A one-dimensional atom A₂B with contact forces

The real line holds two bosons A of mass 1 and charge −1 and a fixed centre B of charge 2. H = Σpᵢ²/2mᵢ + Σgᵢⱼδ(xᵢ − xⱼ) over three pairs (ħ = 1), with the charges' products g(AA) = 1 and g(AB) = −2. Is A₂B stable, and where is the bottom E of its spectrum?

Decimal bounds, including those on the margin of stability, are rounded outwards (lower ones down, upper ones up). Percentages come from the printed bounds.

A pair of reduced mass μ has the cusp exp(−κ|x|), with κ = −μg: κ(AA) = −1 × 1/2 = −1/2 and κ(AB) = 2 × 1 = 2. So AB is bound at −½ × 2 × 2 = −2.

Share each particle's kinetic energy equally among its attractive pairs (one for A), which then have reduced masses μ(AB) = 1. Dropping the AA repulsion leaves E ≥ −Σμg²/2 = −4.

Barta: E is at least the least Hψ/ψ of any positive ψ. The product ψ of the three cusps cancels every δ, and decays in each gap at the rate a = Σκ of the pairs spanning it. With vᵢ = −∂ᵢ ln ψ/mᵢ, the two orderings up to reflection have
ordering | a | v | Hψ/ψ = −Σ½mv² | probability
AAB | 3/2, 4 | −3/2, −5/2, 0 | −9/8 − 25/8 = −17/4 | 3/7
ABA | 3/2, 3/2 | −3/2, 0, 3/2 | −9/8 − 9/8 = −9/4 | 4/7
The least value, in AAB, proves E ≥ −17/4 = −4.2500. The probabilities go as 1/Πa, halved for ABA with no separate mirror image, and averaging gives E ≤ −87/28 ≤ −3.1071.

The v need not be a gradient. Squaring ∂ᵢ + mᵢvᵢ proves E ≥ −max Σ½mv² whenever the separation speeds of two neighbours, before and after their exchange, add up to at least −2g: −2 for AA and 4 for AB. The centre B keeps v = 0. The optimum rounds to this, with v reversed and negated in mirror images.
ordering | v | Σ½mv²
AAB | −1.21, −2.21, 0 | 3.1741
ABA | −1.79, 0, 1.79 | 3.2041
In AAB, for instance, AA has 2 × (−1) = −2 and AB has 2.21 + 1.79 = 4 with ABA. Hence E ≥ −3.2041.

For an upper bound, let the rate in a gap depend freely on the two groups that it separates: a = 1.6 for A–AB and 3.8 for B–A₂.
ordering | probability | v | Σ½mv² | contacts Σga
AAB | 0.4571 | −1.6, −2.2, 0 | 3.700 | 1.6 − 7.6 = −6
ABA | 0.5429 | −1.6, 0, 1.6 | 2.560 | −3.2 − 3.2 = −6.4
The unrounded entries give E ≤ −3.1360, and sums of 3, 8 and 24 such functions, with identical particles told apart and then symmetrized, give −3.1503, −3.1542 and −3.1553 (0.64 s).

Against E ≤ −3.1553, relative gaps are 27% for shared kinetic energy, 35% for Barta and 1.1% for the unrounded v, whose bound is −3.1888 (6 ms). Dropping the AA repulsion lowers that to −4.000. Uncertified, the optimum's multipliers (and the trial state) give probability 0.490 (0.523) to ABA and 0.510 (0.477) to AAB, while ⟨δ⟩ is 0.62 (0.70) for AA and 1.75 (1.75) for AB.

Thresholds are −2 for A + AB and 0 for B + A₂. So A₂B is stable, by at least 1.1553 and at most 1.1888, against A + AB.